Free energy of the spin-½ Heisenberg antiferromagnet on the square lattice with two types of bond at T = 4

The infinite square lattice has sites A and B in each cell (x,y). With a bare letter meaning cell 0, the bonds of type 1 are the translates of A–B, A–B(−1,0) and A–B(0,−1); those of type 2 are the translates of A–B(−1,−1). Each site has Pauli matrices σ = (X, Y, Z), and H is the sum of σᵢ·σⱼ over bonds of type 1 and (1/2) σᵢ·σⱼ over bonds of type 2. Bound f = −T ln tr e^(−H/T) per site.

Bounds are rounded outwards (lower ones down, upper ones up). Gaps and their scale Δ come from the printed numbers, and Δ is rounded up.

Cover the lattice with copies of a tile of N sites. The product of their Gibbs states gives Nf ≤ −T ln tr e^(−H_tile/T) + ⟨cut bonds⟩ (Gibbs–Bogoliubov). For a lower bound, put bonds related by H's symmetries in one class, and divide each coupling in the tile by the share of its class that the tiles keep. H is then the mean of that tiling's symmetric images, and as f is concave in H, Nf is at least the scaled tile's free energy.

The tile 1 = B, 2 = A(0,1) has these levels.
total spin 0: −3
total spin 1: 1
The trace is e^(3/4) + 3e^(−1/4) ≈ 4.4534, and the cut bonds average zero, so f ≤ −2.9873. It lacks a class of bond, and so gives no lower bound.

The tile 1 = B(−1,0), 2 = A, 3 = B, 4 = A(0,1), repeated by (2,0) and (1,1), has these levels.
total spin 0: (−7 − 2√13)/2, (−7 + 2√13)/2
total spin 1: (−3 − 2√5)/2, −1/2, (−3 + 2√5)/2
total spin 2: 7/2
The trace is e^(1.7764) + 3e^(0.93402) + 3e^(1/8) + e^(−0.0264) + 3e^(−0.1840) + 5e^(−7/8) ≈ 22.496, so f ≤ −3.1133. Scaling 1–2, 2–3, 1–4, 3–4 by 2 makes the trace e^(3.55278) + 3e^(1.8680) + 3e^(1/4) + e^(−0.053) + 3e^(−0.3680) + 5e^(−7/4) ≈ 62.08, so f ≥ −4.1285.

The tile 1 = B(−1,0), 2 = A, 3 = B, 4 = A(−1,1), 5 = B(−1,1), 6 = A(0,1), repeated by (3,0) and (1,1), has these levels.
total spin 0: the characteristic polynomial has the factor 8E³ + 100E² + 22E − 549, and the levels are −11.771, −11/2, −2.806, −3/2, 2.077
total spin 1: the characteristic polynomial has the factor 16E⁴ + 160E³ − 72E² − 2104E + 537, and the levels are −8.745, (−3 − 4√3)/2 (×2), −4.712, −7/2, 0.254, (−3 + 4√3)/2 (×2), 3.203
total spin 2: (1 − 4√2)/2, 1/2 (×2), (1 + 4√2)/2, 9/2
total spin 3: 13/2
With them unrounded, the trace is e^(2.94) + 3e^(2.19) + e^(11/8) + 6e^(1.24) + 3e^(1.18) + … ≈ 122.18, so f ≤ −3.2036. Scaling 1–2, 2–3, 1–4, 4–5, 3–6, 5–6 by 3/2 and 1–6 by 3 makes the trace e^(4.69) + 3e^(3.47) + 3e^(2.30) + 4e^(15/8) + 3e^(1.61) + … ≈ 323.7, so f ≥ −3.8533.

These are the bounds from the tiles found to keep the most squared coupling, with times that leave out that search.
N | bonds kept | f ≥ | f ≤ | time
2 | 1 of 4 | – | −2.9873 | <0.01 s
4 | 4 of 8 | −4.1285 | −3.1133 | 0.01 s
6 | 7 of 12 | −3.8533 | −3.2036 | 0.02 s
8 | 10 of 16 | −3.7963 | −3.2092 | 0.04 s
10 | 13 of 20 | −3.7261 | −3.2425 | 0.2 s
12 | 17 of 24 | −3.6874 | −3.2479 | 2 s

Now order the sites by y, then x, then letter. Give each a shield, a few earlier sites, and let h be its bonds to earlier sites. By strong subadditivity, f is at least the mean over sites of ⟨h⟩ − T[S(site and shield) − S(shield)]. Each term alone is at least −T ln λmax(R), where R is e^(−h/T) traced over the site.
A has the earlier neighbours B(−1,0), B(0,−1), B(−1,−1), and R has eigenvalues 2.051 (×2), 2.371 (×2), 2.834 (×4). Its shield then grows by B(1,−1), B(2,−1), B(−2,0).
B has the earlier neighbour A, and R = 2.227. Its shield then grows by B(1,−1), B(−1,0), B(0,−1), B(2,−1), B(−2,0).
So −2 ln(2.834 × 2.227) gives f ≥ −3.69. The Markov entropy decomposition instead minimizes that mean over density matrices that agree wherever their images under H's symmetries overlap, with shields grown to k sites. Its gap to the best tiling's f ≤ −3.2479 is given relative to Δ = 0.680, the most that the best lower bound lets f lie below −T ln 2.
k | unknown averages | f ≥ | gap/Δ | time
1 | 8 | −3.6690 | 62% | 0.1 s
2 | 9 | −3.5454 | 44% | 0.09 s
3 | 14 | −3.4905 | 36% | 0.1 s
4 | 42 | −3.4563 | 31% | 0.2 s
5 | 167 | −3.4535 | 30% | 0.7 s
6 | 614 | −3.4521 | 30% | 9 s

These are some uncertified averages in the density matrices that attain those bounds, with a dash where none of them holds the sites.
average | k = 1 | k = 2 | k = 6
⟨XX⟩ on A, B | −0.300 | −0.301 | −0.284
⟨XX⟩ on A, B(−1,0) | −0.363 | −0.307 | −0.280
⟨XX⟩ on A, B(−1,−1) | −0.300 | −0.276 | −0.155
⟨ZZ⟩ on B(−1,0), B(0,−1) | 0.333 | 0.128 | 0.067
⟨ZZ⟩ on B(−1,0), B(−1,−1) | 0.326 | 0.275 | 0.087
⟨ZZ⟩ on A, B(1,−1) | – | −0.323 | −0.039

For comparison, the high-temperature series −T ln 2 − (39/16)T⁻¹ − (25/16)T⁻² + (337/128)T⁻³ is no bound. It is set beside the bounds on f here.
T | k = 5 ≥ | tiles ≤ | series
16 | −11.249 | −11.203 | −11.248
8 | −5.873 | −5.778 | −5.869
4 | −3.454 | −3.247 | −3.438
2 | −2.698 | −2.276 | −2.667
1 | −2.666 | −2.039 | −2.060